Three spins coupled to one boson mode

X and Z are Pauli matrices, a string is a product of them, and a annihilates a boson. Enclose the lowest eigenvalue E₀ of
  (a) H = −2Z₂Z₃ − 2X₁ − 2X₂ − X₃ + a†a + (a + a†)(2Z₁ + 2Z₂)
  (b) H = Z₂Z₃ − 3X₁ − X₂ − 3X₃ + a†a + (a + a†)(Z₁ + Z₂)
  (c) H = Z₂Z₃ − 4X₁ − 4X₂ − 2X₃ + 2a†a + (a + a†)(Z₁ + Z₂)
  (d) H = Z₂Z₃ − 2X₁ − X₂ − 3X₃ + 4a†a + (a + a†)(Z₁ + Z₂)

Bounds are rounded outwards (lower ones down, upper ones up). Percentages come from the rounded numbers as printed.

(a) A mode of frequency ω that couples to a spin operator Q has ωa†a + (a + a†)Q = ω(a + Q/ω)†(a + Q/ω) − Q²/ω. The first term is nonnegative, and is dropped. Here Q²/ω is
  (2Z₁ + 2Z₂)²/1 = 8 + 8Z₁Z₂, for a
so H ≥ −8 + K, with K = −2Z₂Z₃ − 2X₁ − 2X₂ − X₃ − 8Z₁Z₂. On any set of mutually anticommuting strings P, Σ⟨P⟩² ≤ 1, because the operator Σ⟨P⟩P has the mean Σ⟨P⟩² and squares to that same number. These inequalities can be added with weights. The weighted sets
  2 × {X₁, Z₁Z₂}
  2 × {X₂, Z₁Z₂}
  1 × {Z₂Z₃, X₃}
add up to ⟨Z₂Z₃⟩² + 2⟨X₁⟩² + 2⟨X₂⟩² + ⟨X₃⟩² + 4⟨Z₁Z₂⟩² ≤ 5. By Cauchy–Schwarz, with each squared coupling divided by its coefficient in that sum,
  ⟨K⟩² ≤ 5·(4 + 4/2 + 4/2 + 1 + 64/4) = 125,
so E₀ ≥ −8 − 5√5 ≥ −19.1804.

For an upper bound, give the spins (⟨Z⟩, ⟨X⟩) = (−1, 0), (−1, 0), (−0.8, 0.6), so that ⟨Q⟩ is −4 for a. A coherent state with a = −⟨Q⟩/ω adds −⟨Q⟩²/ω, and ⟨H⟩ = −2·(−1)·(−0.8) − 0.6 − 16 = −18.2.

Hence −19.1804 ≤ E₀ ≤ −18.2, a gap of 5.4% of the trial energy's depth below the mean over all spin states with no bosons (at 0). Numerically (uncertified) E₀ ≈ −18.4772, so the lower bound has 72% of the slack.

(b) Here Q²/ω is
  (Z₁ + Z₂)²/1 = 2 + 2Z₁Z₂, for a
so H ≥ −2 + K, with K = Z₂Z₃ − 3X₁ − X₂ − 3X₃ − 2Z₁Z₂. The weighted sets
  3 × {X₁, Z₁Z₂}
  1 × {X₂, Z₁Z₂}
  3 × {Z₂Z₃, X₃}
add up to 3⟨Z₂Z₃⟩² + 3⟨X₁⟩² + ⟨X₂⟩² + 3⟨X₃⟩² + 4⟨Z₁Z₂⟩² ≤ 7. By Cauchy–Schwarz,
  ⟨K⟩² ≤ 7·(1/3 + 9/3 + 1 + 9/3 + 4/4) = 175/3,
so E₀ ≥ −2 − 5√21/3 ≥ −9.6377.

For an upper bound, give the spins (⟨Z⟩, ⟨X⟩) = (−0.8, 0.6), (−0.96, 0.28), (0.28, 0.96), so that ⟨Q⟩ is −1.76 for a. Then ⟨H⟩ = (−0.96)·0.28 − 3·0.6 − 0.28 − 3·0.96 − 3.0976 = −8.3264.

Hence −9.6377 ≤ E₀ ≤ −8.3264, a gap of 16% of the trial energy's depth below the mean over all spin states with no bosons (at 0). Numerically E₀ ≈ −8.4171, so the lower bound has 93% of the slack.

(c) Here Q²/ω is
  (Z₁ + Z₂)²/2 = 1 + Z₁Z₂, for a
so H ≥ −1 + K, with K = Z₂Z₃ − 4X₁ − 4X₂ − 2X₃ − Z₁Z₂. The weighted sets
  4 × {X₁, Z₁Z₂}
  1 × {X₂, Z₁Z₂}
  3 × {Z₂Z₃, X₂}
  2 × {Z₂Z₃, X₃}
add up to 5⟨Z₂Z₃⟩² + 4⟨X₁⟩² + 4⟨X₂⟩² + 2⟨X₃⟩² + 5⟨Z₁Z₂⟩² ≤ 10. By Cauchy–Schwarz,
  ⟨K⟩² ≤ 10·(1/5 + 16/4 + 16/4 + 4/2 + 1/5) = 104,
so E₀ ≥ −1 − 2√26 ≥ −11.1981.

For an upper bound, give the spins (⟨Z⟩, ⟨X⟩) = (0, 1), (0, 1), (0, 1), so that ⟨Q⟩ is 0 for a. Then ⟨H⟩ = −4 − 4 − 2 = −10.

Hence −11.1981 ≤ E₀ ≤ −10, a gap of 12% of the trial energy's depth below the mean over all spin states with no bosons (at 0). Numerically E₀ ≈ −10.3160, so the lower bound has 74% of the slack.

(d) Here Q²/ω is
  (Z₁ + Z₂)²/4 = 1/2 + (1/2)Z₁Z₂, for a
so H ≥ −1/2 + K, with K = Z₂Z₃ − 2X₁ − X₂ − 3X₃ − (1/2)Z₁Z₂. The weighted sets
  2 × {X₁, Z₁Z₂}
  1 × {Z₂Z₃, X₂}
  3 × {Z₂Z₃, X₃}
add up to 4⟨Z₂Z₃⟩² + 2⟨X₁⟩² + ⟨X₂⟩² + 3⟨X₃⟩² + 2⟨Z₁Z₂⟩² ≤ 6. By Cauchy–Schwarz,
  ⟨K⟩² ≤ 6·(1/4 + 4/2 + 1 + 9/3 + (1/4)/2) = 153/4,
so E₀ ≥ −1/2 − 3√17/2 ≥ −6.6847.

For an upper bound, give the spins (⟨Z⟩, ⟨X⟩) = (0.28, 0.96), (0.6, 0.8), (−0.28, 0.96), so that ⟨Q⟩ is 0.88 for a. Then ⟨H⟩ = 0.6·(−0.28) − 2·0.96 − 0.8 − 3·0.96 − 0.25·0.7744 = −5.9616.

Hence −6.6847 ≤ E₀ ≤ −5.9616, a gap of 12% of the trial energy's depth below the mean over all spin states with no bosons (at 0). Numerically E₀ ≈ −6.4567, so the upper bound has 68% of the slack.